Two unequal rooms joined by one door

The hard box 0 < x < 9, 0 < y < 6 has a thin hard wall at x = 7, open for 2 < y < 4. Bound the lowest levels of the continuum −∇².

Bounds, including those on the lowest level's shift, are rounded outwards (lower ones down, upper ones up). Gaps, percentages and the shift come from the printed numbers.

Without the wall, the first levels are 13π²/324 = 0.3960 and 25π²/324 = 0.7615. With the door shut, the first is 85π²/1764 = 0.475576. At energy E, the mode sin qy with q = mπ/6 has κ = √(q² − E), and with unit value at the wall and zero at both ends, its slope drops there by D = κ(coth 7κ + coth 2κ).

Weinstein's method lowers the levels by relaxing ψ = 0 on the wall to the single condition ∫gψ dy = 0. Take g = 1 on (0, 1.75), 6 on (1.75, 2), 6 on (4, 4.25) and 1 on (4.25, 6), so that G = ∫g sin qy dy = [1 + 5 cos(7q/4) − 6 cos(2q) + 6 cos(4q) − 5 cos(17q/4) − cos(6q)]/q. At E = 0.457:

m | κ | D | G | G²/D ≤
1 | 0.4276i | −2.489 | 3.987 | −6.386
3 | 1.418 | 2.846 | 3.031 | 3.229
5 | 2.5292 | 5.059 | −2.026 | 0.812
7 | 3.6023 | 7.205 | 1.614 | 0.362
9 | 4.6636 | 9.327 | 2.159 | 0.500
11 | 5.720 | 11.44 | −2.072 | 0.376
13 | 6.773 | 13.55 | 0.578 | 0.025
15 | 7.825 | 15.65 | 2.270 | 0.330
17 | 8.875 | 17.75 | −1.563 | 0.138
19 | 9.925 | 19.85 | −0.271 | 0.004

The modes that the table skips have G = 0. The later terms add at most 0.470, for a total of at most −0.14. A negative total means that the constraint removes the one level below E, so λ₁ ≥ 0.457. From above, let ψ solve −∇²ψ = Eψ in each room. Across the door it is piecewise linear, with 0 at the ends and 5 at 2.5, 6 at 3 and 5 at 3.5. Its transform is F = [−10 sin(2q) + 8 sin(5q/2) + 4 sin(3q) + 8 sin(7q/2) − 10 sin(4q)]/q². At E = 0.462:

m | κ | D | F | F²D ≤
1 | 0.43341i | −3.6398 | 7.7850 | −220.5
3 | 1.416 | 2.842 | −6.206 | 109.5
5 | 2.5282 | 5.057 | 3.715 | 69.8
7 | 3.6016 | 7.203 | −1.279 | 11.8
9 | 4.663 | 9.326 | −0.329 | 1.1
11 | 5.719 | 11.44 | 0.8674 | 8.7
13 | 6.773 | 13.55 | −0.621 | 5.3
15 | 7.825 | 15.65 | 0.119 | 0.3
17 | 8.875 | 17.75 | 0.217 | 0.9
19 | 9.925 | 19.85 | −0.257 | 1.4

The modes that the table skips have F = 0. The later terms add at most 2.3, for a total of at most −9.4. This has the sign of ∫|∇ψ|² − Eψ², so λ₁ ≤ 0.462. With several functions of each kind the sums become matrices, whose negative eigenvalues count the levels. The first row below starts afresh, with a constant g on each piece of wall and a single hat function in each door, and later rows subdivide these, most finely near the wall's tips.

functions g, ψ | λ₁ | λ₂ | λ₃ | λ₄ | λ₁'s gap/shift | time
2, 1 | 0.448 to 0.464 | 0.940 to 1.024 | 1.293 to 1.299 | 1.56 to 1.85 | 99% | 90 ms
8, 5 | 0.4583 to 0.4604 | 0.994 to 1.006 | 1.295 to 1.297 | 1.718 to 1.761 | 13% | 0.1 s
14, 9 | 0.45910 to 0.45964 | 0.998 to 1.002 | 1.296 to 1.297 | 1.734 to 1.746 | 3.3% | 0.1 s
28, 19 | 0.459341 to 0.459389 | 0.9996 to 1.0000 | 1.296 to 1.297 | 1.739 to 1.741 | 0.30% | 0.2 s

The shift of λ₁ from the shut room is 0.01618 to 0.01624, and the table divides by the first. That is 20% of what removing the wall would give, with 33% of it open.